Which rows of the Q and G conditions a lower bound can do without

Example 1: MgN⁻ at 2.40 Å (singlet), in 6-31G

MgN⁻, with its nuclei 2.40 Å apart along z. We keep 8 electrons in 16 localized RHF/6-31G orbitals, and freeze 12 core electrons. Filled in Hartree–Fock: 1 = s(Mg), 2 = s(N), 3 = px(N), 4 = py(N). Empty: 5 = px(Mg), 6 = py(Mg), 7 = pz(Mg), 8 = pz(N). Outer (empty, and beyond the valence shells): 9–12 = s, px, py, pz on Mg; 13–16 = s, px, py, pz on N.

H is the Hamiltonian in these orbitals, defined by its integrals rounded to doubles, and E₀ is its lowest singlet energy, in this finite basis and not the continuum. Energies are in millihartree, measured from the Hartree–Fock energy, rounded to −253.82591 hartree. Hartree–Fock means the solution that our iterations reach, which need not be the lowest. Bounds are proved, rounding errors included, and other numbers are only computed. The bounds are rounded outwards, and the windows between them come from the printed numbers, as do percentages. A solve can stop short of its optimum, usually by under 0.1 millihartree, so two solves of the same program can differ slightly.

A lower bound L comes from a semidefinite program that writes H − L as a sum of squares, plus terms that vanish at this electron number and spin. The P, Q and G conditions supply the squares O†O in which O is a sum of terms a_p a_q (P), of terms a†_p a†_q (Q), or of terms a†_p a_q and a constant (G). The T2′ condition supplies (C + u)†(C + u) + (C + v)(C + v)†, whose three-body parts cancel. Here C is a sum of cubic terms a†_p a_q a_r, and u and v are sums of single annihilators. We use the doublet part of T2′, in which C has spin ½ and is a sum of terms E_pq a_r, where E_pq = a†_p↑ a_q↑ + a†_p↓ a_q↓. The dual program minimizes the energy over one- and two-electron density matrices that give the vanishing terms a zero mean and no allowed square a negative one. No real state need have these relaxed density matrices. A square's mean is a quadratic form in its coefficients, so each condition says that this form's matrix has no negative eigenvalue. To write it, we normal-order the terms with respect to Hartree–Fock, and count distinct products of spin-orbital operators as orthonormal.

An upper bound comes from a trial state, for which we try two or more choices of orbitals and starting point, suggested by a rough solve with T2′, and keep the most promising. Apart from the bound, we compute the state's second-order perturbation correction, from a random sample of its terms if there are too many to sum.

A selected-CI trial state of about 400,000 determinants in natural orbitals gives E₀ ≤ −192.4, and second-order perturbation theory would lower its energy by less than 0.01. P, Q and G give E₀ ≥ −244.5, so the window between the bounds is 52.1 wide.

We also impose T2′ on the 512 index triples pqr with no outer index, and keep it throughout this search. Then E₀ ≥ −232.6, a window of 40.2.

Each of P, Q and G splits into blocks by the spin of O, with a row for each of its orthonormal two-operator terms. The table describes an optimal certificate, apart from its T2′ squares. A block's weight is the sum of its squared coefficients, its rank counts the orthogonal squares that weigh over 1 millihartree, and its slack is the mean of its squares in the trial state. A spin multiplet of squares counts once in the rank, and in full in the weight. With T2′, the ranks can depend on how many squares our solver starts with, and need not be what the optimum requires.
block | rows | rank | weight | slack
singlet P | 136 | 79 | 8900 | 4.7
triplet P | 120 | 65 | 15000 | 4.9
singlet Q | 136 | 4 | 530 | 1.7
triplet Q | 120 | 0 | under 1 | 0.0
singlet G | 256 | 38 | 7500 | 15.9
triplet G | 256 | 19 | 1900 | 3.1

We now remove rows from Q and G, to make the program smaller. We sort the orbitals into classes: f = 1–4 (filled); e = 5–8 (empty valence); o = 9–16 (outer). The rows f†o of G are the terms a†_p a_q with p in f and q in o, the rows f†o† of Q are the terms a†_p a†_q, and ∗ is any orbital. Each round tries several removals, solves each roughly to find its loss, and keeps the one that loses least per row. We then solve that one accurately, so its bound can differ a little from what the loss suggests. Before solving, we find the rows' weight in the present certificate, and their deletion cost: the mean that the squares would have at the relaxed density matrices, where they now vanish, if we just deleted those terms.

A round's candidates are all such sets of rows, each within one block, that hold over 3.5% of the rows left in Q and G, counting as one any that would remove the same pairs of orbitals from the same block. If we have more than eight to choose from, we try the four with the lowest value of (deletion cost + 0.01 × weight + 0.3)/rows^1.5, and four others at random. We leave out of the tables any whose solve doesn't converge. We stop after 11 rounds, or sooner if our losses reach half the window of P, Q and G, or if a round has fewer than four removals to compare.

Round 1, with 768 rows of Q and G. We try 8 of the 38 candidates.
removal | rows | weight | deletion cost
(a) f†o† from singlet Q | 32 | 4.8 | 1.3
(b) f†∗† from triplet Q | 54 | 0.0 | 0.00
(c) e†∗† from triplet Q | 54 | 0.0 | 0.00
(d) o†∗† from triplet Q | 92 | 0.0 | 0.00
(e) ∗†∗† from triplet Q | 120 | 0.0 | 0.00
(f) e†∗ from triplet G | 64 | 500 | 3.0
(g) ∗†o from triplet G | 128 | 1800 | 5.7
(h) ∗†∗ from triplet G | 256 | 1900 | 0.00
Losses (here and below, from the unrounded bounds), smallest first: (e) 0.00, (b) 0.00, (c) 0.00, (d) 0.00, (a) 2.2, (f) 3.2, (g) 4.4, (h) 4.4.
We remove (e), which leaves E₀ ≥ −232.6, a window of 40.2.

Round 2, with 648 rows of Q and G. We try 8 of the 31 candidates.
removal | rows | weight | deletion cost
(a) o†∗† from singlet Q | 100 | 7.4 | 3.7
(b) ∗†∗† from singlet Q | 136 | 530 | 0.00
(c) f†o from singlet G | 32 | 3700 | 36.2
(d) e†∗ from singlet G | 64 | 1600 | 55.7
(e) ∗†∗ from singlet G | 256 | 7500 | 4.7
(f) o†∗ from triplet G | 128 | 470 | 3.2
(g) ∗†e from triplet G | 64 | 88 | 2.4
(h) ∗†∗ from triplet G | 256 | 1900 | 0.00
Losses, smallest first: (g) 1.5, (a) 3.0, (b) 3.0, (f) 4.1, (h) 4.4, (d) 230, (c) 283, (e) 826.
We remove (h), which leaves E₀ ≥ −237.0, a window of 44.6.

Round 3, with 392 rows of Q and G. We try 8 of the 24 candidates.
removal | rows | weight | deletion cost
(a) f†e† from singlet Q | 16 | 100 | 2.9
(b) f†o† from singlet Q | 32 | 6.9 | 1.5
(c) e†o† from singlet Q | 32 | 2.4 | 1.7
(d) o†o† from singlet Q | 36 | 2.5 | 2.5
(e) o†∗† from singlet Q | 100 | 12 | 6.0
(f) ∗†∗† from singlet Q | 136 | 820 | 0.00
(g) e†e from singlet G | 16 | 330 | 35.3
(h) o†∗ from singlet G | 128 | 720 | 55.8
Losses, smallest first: (c) 1.8, (d) 2.5, (a) 2.8, (b) 3.2, (e) 5.5, (f) 5.6, (g) 151, (h) 652.
We remove (f), which leaves E₀ ≥ −242.6, a window of 50.2.

Round 4, with 256 rows of Q and G. We try 8 of the 16 candidates.
removal | rows | weight | deletion cost
(a) f†f from singlet G | 16 | 730 | 37.8
(b) f†o from singlet G | 32 | 4200 | 40.9
(c) f†∗ from singlet G | 64 | 5800 | 102
(d) o†e from singlet G | 32 | 62 | 13.0
(e) o†o from singlet G | 64 | 660 | 8.9
(f) o†∗ from singlet G | 128 | 780 | 59.8
(g) ∗†o from singlet G | 128 | 6100 | 63.9
(h) ∗†∗ from singlet G | 256 | 8100 | 4.2
Losses, smallest first: (d) 33.1, (e) 300, (b) 301, (a) 316, (c) 736, (f) 851, (g) 888, (h) 1100.
We remove (d), which leaves E₀ ≥ −275.8, a window of 83.4.

In all, removing 71% of the rows of Q and G has taken the window from 40.2 to 83.4.

Example 2: [O=CH···H···SH]⁻ with H1 1.11 Å from C and 2.62 Å from S (singlet), in cc-pVDZ

The definitions and methods carry over from above, with every symbol now referring to this example.

The reacting complex [O=CH···H···SH]⁻, with H1 1.11 Å from C and 2.62 Å from S, in a straight line. Its nuclei are fixed at these points, in Å:
H1 −0.273 −0.642 0
C −0.441 −1.74 0
O 0.451 −2.53 0
H4 −1.503 −2.037 0
S 0.125 1.947 0
H6 −1.178 2.203 0
We keep 20 electrons in 54 localized RHF/cc-pVDZ orbitals, and freeze 14 core electrons. Filled in Hartree–Fock: 1 = σ(H1–C), 2 = σ(C–O), 3 = πz(C–O), 4 = σ(C–H4), 5 = sp(O), 6 = p(O), 7 = s(S), 8 = p(S), 9 = pz(S), 10 = σ(S–H6). Empty: 11 = σ*(H1–C), 12 = σ*(C–O), 13 = πz*(C–O), 14 = σ*(C–H4), 15 = σ*(S–H6). Outer (empty, and beyond the valence shells): 16–19 = s, px, py, pz on H1; 20–28 = s, px, py, pz, dxy, dyz, dz², dxz, dx²−y² on C; 29–37 = s, px, py, pz, dxy, dyz, dz², dxz, dx²−y² on O; 38–41 = s, px, py, pz on H4; 42–50 = s, px, py, pz, dxy, dyz, dz², dxz, dx²−y² on S; 51–54 = s, px, py, pz on H6.

Energies are in millihartree, measured from the Hartree–Fock energy, rounded to −512.00130 hartree.

A selected-CI trial state of about 2 million determinants in localized orbitals gives E₀ ≤ −484.2, and second-order perturbation theory would lower its energy by 11.3. P, Q and G give E₀ ≥ −646.7, so the window between the bounds is 162.5 wide.

The table describes an optimal certificate.
block | rows | rank | weight | slack
singlet P | 1485 | 861 | 63000 | 26.1
triplet P | 1431 | 736 | 140000 | 20.9
singlet Q | 1485 | 29 | 2700 | 9.2
triplet Q | 1431 | 4 | 380 | 2.0
singlet G | 2916 | 367 | 91000 | 76.8
triplet G | 2916 | 242 | 45000 | 27.3

We now remove rows from Q and G, to make the program smaller. We sort the orbitals into classes: n = 5–9 (filled, on one atom); f = 1–4, 10 (other filled); e = 11–15 (empty valence); o = 16–54 (outer). The rows n†o of G are the terms a†_p a_q with p in n and q in o, the rows n†o† of Q are the terms a†_p a†_q, and ∗ is any orbital.

With P, Q and G alone, we pass over any candidate that has 30% or more of the weight that Q and G began with.

Round 1, with 8748 rows of Q and G. We try 8 of the 14 candidates.
removal | rows | weight | deletion cost
(a) o†o† from singlet Q | 780 | 19 | 19.2
(b) o†∗† from singlet Q | 1365 | 70 | 27.6
(c) ∗†∗† from singlet Q | 1485 | 2700 | 0.00
(d) o†o† from triplet Q | 741 | 0.1 | 0.11
(e) o†∗† from triplet Q | 1326 | 19 | 0.53
(f) ∗†∗† from triplet Q | 1431 | 380 | 0.00
(g) o†o from singlet G | 1521 | 22000 | 86.0
(h) ∗†o from triplet G | 2106 | 41000 | 56.0
Losses (here and below, from the unrounded bounds), smallest first: (d) 0.11, (e) 0.55, (f) 2.0, (a) 10.5, (b) 12.1, (c) 19.4, (h) 95.3, (g) 10800.
We remove (d), which leaves E₀ ≥ −646.8, a window of 162.6.

Round 2, with 8007 rows of Q and G. We try 8 of the 13 candidates.
removal | rows | weight | deletion cost
(a) o†∗† from singlet Q | 1365 | 70 | 27.6
(b) ∗†∗† from singlet Q | 1485 | 2700 | 0.00
(c) o†∗† from triplet Q | 585 | 19 | 0.41
(d) ∗†∗† from triplet Q | 690 | 370 | 0.00
(e) o†o from singlet G | 1521 | 22000 | 86.1
(f) o†∗ from singlet G | 2106 | 22000 | 346
(g) o†∗ from triplet G | 2106 | 7300 | 42.5
(h) ∗†o from triplet G | 2106 | 41000 | 55.9
Losses, smallest first: (c) 0.44, (d) 1.9, (a) 12.0, (b) 19.3, (g) 63.6, (h) 95.2, (e) 10800, (f) 11700.
We remove (c), which leaves E₀ ≥ −647.2, a window of 163.0.

Round 3, with 7422 rows of Q and G. We try 8 of the 26 candidates.
removal | rows | weight | deletion cost
(a) e†∗† from singlet Q | 260 | 98 | 23.6
(b) o†o† from singlet Q | 780 | 19 | 19.1
(c) o†∗† from singlet Q | 1365 | 71 | 27.6
(d) ∗†∗† from singlet Q | 1485 | 2700 | 0.00
(e) o†o from singlet G | 1521 | 22000 | 86.1
(f) ∗†n from singlet G | 270 | 2700 | 272
(g) o†∗ from triplet G | 2106 | 7400 | 42.5
(h) ∗†f from triplet G | 270 | 1500 | 41.7
Losses, smallest first: (b) 10.4, (c) 12.0, (a) 13.0, (d) 19.3, (h) 52.0, (g) 63.7, (f) 5050, (e) 10900.
We remove (c), which leaves E₀ ≥ −659.2, a window of 175.0.

Round 4, with 6057 rows of Q and G. We try 8 of the 20 candidates.
removal | rows | weight | deletion cost
(a) f†∗ from singlet G | 270 | 37000 | 307
(b) o†o from singlet G | 1521 | 24000 | 95.7
(c) o†∗ from singlet G | 2106 | 25000 | 359
(d) n†∗ from triplet G | 270 | 13000 | 36.5
(e) e†∗ from triplet G | 270 | 4700 | 42.6
(f) o†o from triplet G | 1521 | 8100 | 7.6
(g) o†∗ from triplet G | 2106 | 8300 | 51.8
(h) ∗†f from triplet G | 270 | 1000 | 50.4
Losses, smallest first: (f) 18.0, (h) 55.2, (d) 62.3, (e) 64.1, (g) 92.2, (a) 4730, (b) 11000, (c) 11900.
We remove (f), which leaves E₀ ≥ −677.2, a window of 193.0.

Round 5, with 4536 rows of Q and G. We try 8 of the 31 candidates.
removal | rows | weight | deletion cost
(a) o†f from singlet G | 195 | 110 | 110
(b) o†o from singlet G | 1521 | 18000 | 69.4
(c) o†∗ from singlet G | 2106 | 18000 | 347
(d) ∗†f from singlet G | 270 | 3600 | 340
(e) n†∗ from triplet G | 270 | 17000 | 48.7
(f) o†n from triplet G | 195 | 38 | 36.3
(g) o†e from triplet G | 195 | 110 | 2.8
(h) o†∗ from triplet G | 585 | 170 | 67.8
Losses, smallest first: (g) 3.7, (f) 39.9, (h) 74.2, (e) 83.6, (a) 278, (d) 4080, (b) 11700, (c) 13800.
We remove (g), which leaves E₀ ≥ −680.9, a window of 196.7.

Round 6, with 4341 rows of Q and G. We try 8 of the 29 candidates.
removal | rows | weight | deletion cost
(a) f†∗ from singlet G | 270 | 38000 | 310
(b) e†∗ from singlet G | 270 | 8700 | 257
(c) o†e from singlet G | 195 | 420 | 17.2
(d) o†o from singlet G | 1521 | 18000 | 68.0
(e) o†∗ from singlet G | 2106 | 19000 | 347
(f) n†o from triplet G | 195 | 15000 | 39.2
(g) n†∗ from triplet G | 270 | 16000 | 47.9
(h) e†o from triplet G | 195 | 1900 | 2.9
Losses, smallest first: (h) 5.9, (f) 63.3, (c) 69.0, (g) 83.4, (b) 3910, (a) 4910, (d) 11700, (e) 13900.
We remove (h), which leaves E₀ ≥ −686.9, a window of 202.7.

Round 7, with 4146 rows of Q and G. We try 8 of the 27 candidates.
removal | rows | weight | deletion cost
(a) e†∗ from singlet G | 270 | 7600 | 257
(b) o†e from singlet G | 195 | 430 | 19.8
(c) o†o from singlet G | 1521 | 18000 | 70.3
(d) o†∗ from singlet G | 2106 | 19000 | 349
(e) ∗†n from singlet G | 270 | 3200 | 292
(f) o†f from triplet G | 195 | 30 | 28.8
(g) o†∗ from triplet G | 390 | 67 | 64.4
(h) ∗†n from triplet G | 270 | 530 | 52.1
Losses, smallest first: (f) 33.8, (h) 64.8, (g) 71.5, (b) 75.8, (a) 4340, (e) 5860, (c) 11800, (d) 13900.
We remove (f), which leaves E₀ ≥ −720.6, a window of 236.4.

Round 8, with 3951 rows of Q and G. We try 8 of the 24 candidates.
removal | rows | weight | deletion cost
(a) e†∗ from singlet G | 270 | 9900 | 256
(b) o†n from singlet G | 195 | 160 | 150
(c) o†e from singlet G | 195 | 580 | 21.7
(d) o†o from singlet G | 1521 | 27000 | 62.6
(e) o†∗ from singlet G | 2106 | 28000 | 353
(f) ∗†e from singlet G | 270 | 6700 | 186
(g) o†n from triplet G | 195 | 38 | 35.6
(h) ∗†∗ from triplet G | 810 | 29000 | 0.00
Losses, smallest first: (g) 37.7, (c) 69.2, (h) 108, (b) 430, (f) 3970, (a) 4330, (d) 12000, (e) 14700.
We remove (h), which leaves E₀ ≥ −828.1, a window of 343.9.

In all, removing 64% of the rows of Q and G has taken the window from 162.5 to 343.9.

Example 3: ZnOF⁻ with its Zn–O bond stretched to 2.10 Å (singlet), in def2-SVP

The definitions and methods carry over from above, with every symbol now referring to this example.

ZnOF⁻, linear at the metal, with its Zn–O bond stretched from 1.63 to 2.10 Å. Its nuclei are fixed at these points, in Å:
Zn 0 0 −0.011
O 0 0 2.089
F 0 0 −1.821
We keep 26 electrons in 48 localized RHF/def2-SVP orbitals, and freeze 22 core electrons. Filled in Hartree–Fock: 1 = dxy(Zn), 2 = dx²−y²(Zn), 3 = dyz(Zn), 4 = dxz(Zn), 5 = dz²(Zn), 6 = σ(Zn–O), 7 = σ(Zn–F), 8 = s(O), 9 = px(O), 10 = py(O), 11 = sp(F), 12 = px(F), 13 = py(F). Empty: 14 = px(Zn), 15 = py(Zn), 16 = sp(Zn), 17 = σ*(Zn–O). Outer (empty, and beyond the valence shells): 18–30 = s, dxy, dyz, dz², dxz, dx²−y², f−3, f−2, f−1, f+0, f+1, f+2, f+3 on Zn; 31–39 = s, px, py, pz, dxy, dyz, dz², dxz, dx²−y² on O; 40–48 = s, px, py, pz, dxy, dyz, dz², dxz, dx²−y² on F.

Energies are in millihartree, measured from the Hartree–Fock energy, rounded to −1951.63058 hartree.

A selected-CI trial state of about 500,000 determinants in localized orbitals gives E₀ ≤ −667.2, and second-order perturbation theory would lower its energy by 25.5. P, Q and G give E₀ ≥ −858.0, so the window between the bounds is 190.8 wide.

The table describes an optimal certificate.
block | rows | rank | weight | slack
singlet P | 1176 | 551 | 44000 | 29.2
triplet P | 1128 | 415 | 200000 | 25.0
singlet Q | 1176 | 57 | 4800 | 8.6
triplet Q | 1128 | 17 | 1300 | 1.3
singlet G | 2304 | 395 | 140000 | 96.0
triplet G | 2304 | 252 | 75000 | 30.5

We now remove rows from Q and G, to make the program smaller. We sort the orbitals into classes: n = 1–5, 8–13 (filled, on one atom); f = 6, 7 (other filled); e = 14–48 (empty). The rows n†e of G are the terms a†_p a_q with p in n and q in e, the rows n†e† of Q are the terms a†_p a†_q, and ∗ is any orbital.

With P, Q and G alone, we pass over any candidate that has 30% or more of the weight that Q and G began with.

Round 1, with 6912 rows of Q and G. We try 8 of the 26 candidates.
removal | rows | weight | deletion cost
(a) n†e† from triplet Q | 385 | 98 | 0.40
(b) n†∗† from triplet Q | 462 | 1200 | 2.0
(c) e†e† from triplet Q | 595 | 1.8 | 1.7
(d) e†∗† from triplet Q | 1050 | 210 | 1.8
(e) ∗†∗† from triplet Q | 1128 | 1300 | 0.00
(f) e†e from singlet G | 1225 | 28000 | 181
(g) n†e from triplet G | 385 | 60000 | 54.3
(h) e†n from triplet G | 385 | 56 | 52.4
Losses (here and below, from the unrounded bounds), smallest first: (a) 0.44, (c) 1.4, (d) 1.8, (b) 2.7, (e) 3.0, (h) 41.8, (g) 74.8, (f) 15300.
We remove (a), which leaves E₀ ≥ −858.4, a window of 191.2.

Round 2, with 6527 rows of Q and G. We try 8 of the 24 candidates.
removal | rows | weight | deletion cost
(a) n†e† from singlet Q | 385 | 130 | 3.2
(b) e†e† from triplet Q | 595 | 1.7 | 1.6
(c) e†∗† from triplet Q | 665 | 34 | 1.6
(d) ∗†∗† from triplet Q | 743 | 1100 | 0.00
(e) ∗†n from singlet G | 528 | 7900 | 651
(f) n†e from triplet G | 385 | 60000 | 54.1
(g) e†n from triplet G | 385 | 56 | 52.3
(h) e†e from triplet G | 1225 | 9200 | 15.6
Losses, smallest first: (c) 1.3, (b) 1.3, (d) 2.6, (a) 5.1, (h) 33.1, (g) 41.7, (f) 75.5, (e) 19100.
We remove (c), which leaves E₀ ≥ −859.8, a window of 192.6.

Round 3, with 5862 rows of Q and G. We try 8 of the 21 candidates.
removal | rows | weight | deletion cost
(a) n†e† from singlet Q | 385 | 110 | 3.1
(b) n†∗† from singlet Q | 473 | 4400 | 25.8
(c) e†e† from singlet Q | 630 | 36 | 33.0
(d) e†∗† from singlet Q | 1085 | 180 | 36.9
(e) ∗†∗† from singlet Q | 1176 | 4800 | 0.00
(f) e†n from singlet G | 385 | 520 | 508
(g) e†e from singlet G | 1225 | 28000 | 182
(h) e†e from triplet G | 1225 | 9300 | 16.0
Losses, smallest first: (a) 5.0, (c) 22.9, (d) 27.2, (h) 34.2, (b) 40.2, (e) 42.3, (f) 2570, (g) 15500.
We remove (a), which leaves E₀ ≥ −864.7, a window of 197.5.

Round 4, with 5477 rows of Q and G. We try 8 of the 19 candidates.
removal | rows | weight | deletion cost
(a) e†e† from singlet Q | 630 | 30 | 27.4
(b) e†∗† from singlet Q | 700 | 56 | 27.4
(c) ∗†∗† from singlet Q | 791 | 3900 | 0.00
(d) e†∗ from singlet G | 1680 | 30000 | 798
(e) n†e from triplet G | 385 | 61000 | 58.8
(f) n†∗ from triplet G | 528 | 63000 | 67.0
(g) e†e from triplet G | 1225 | 9500 | 15.9
(h) e†∗ from triplet G | 1680 | 9500 | 77.2
Losses, smallest first: (a) 20.9, (b) 22.3, (c) 37.4, (g) 37.9, (e) 89.9, (h) 129, (f) 163, (d) 22500.
We remove (g), which leaves E₀ ≥ −902.6, a window of 235.4.

Round 5, with 4252 rows of Q and G. We try 8 of the 18 candidates.
removal | rows | weight | deletion cost
(a) e†e† from singlet Q | 630 | 36 | 31.6
(b) e†∗† from singlet Q | 700 | 77 | 31.1
(c) ∗†∗† from singlet Q | 791 | 3300 | 0.00
(d) e†n from singlet G | 385 | 540 | 522
(e) e†e from singlet G | 1225 | 23000 | 156
(f) e†n from triplet G | 385 | 68 | 62.4
(g) e†∗ from triplet G | 455 | 83 | 76.2
(h) ∗†n from triplet G | 528 | 1300 | 72.8
Losses, smallest first: (a) 23.7, (b) 25.2, (c) 43.3, (f) 80.8, (g) 90.8, (h) 125, (d) 3040, (e) 19200.
We remove (b), which leaves E₀ ≥ −927.8, a window of 260.6.

Round 6, with 3552 rows of Q and G. There are 15 candidates.
removal | rows | weight | deletion cost
(a) e†n from singlet G | 385 | 550 | 529
(b) e†e from singlet G | 1225 | 24000 | 177
(c) e†∗ from singlet G | 1680 | 25000 | 809
(d) ∗†n from singlet G | 528 | 9000 | 671
(e) e†n from triplet G | 385 | 82 | 75.0
(f) e†∗ from triplet G | 455 | 100 | 93.6
(g) ∗†n from triplet G | 528 | 1000 | 83.8
Losses, smallest first: (e) 112, (f) 129, (g) 135, (a) 3050, (b) 24500, (c) 30600, (d) 31600.
We remove (g), which leaves E₀ ≥ −1062.5, a window of 395.3.

In all, removing 56% of the rows of Q and G has taken the window from 190.8 to 395.3.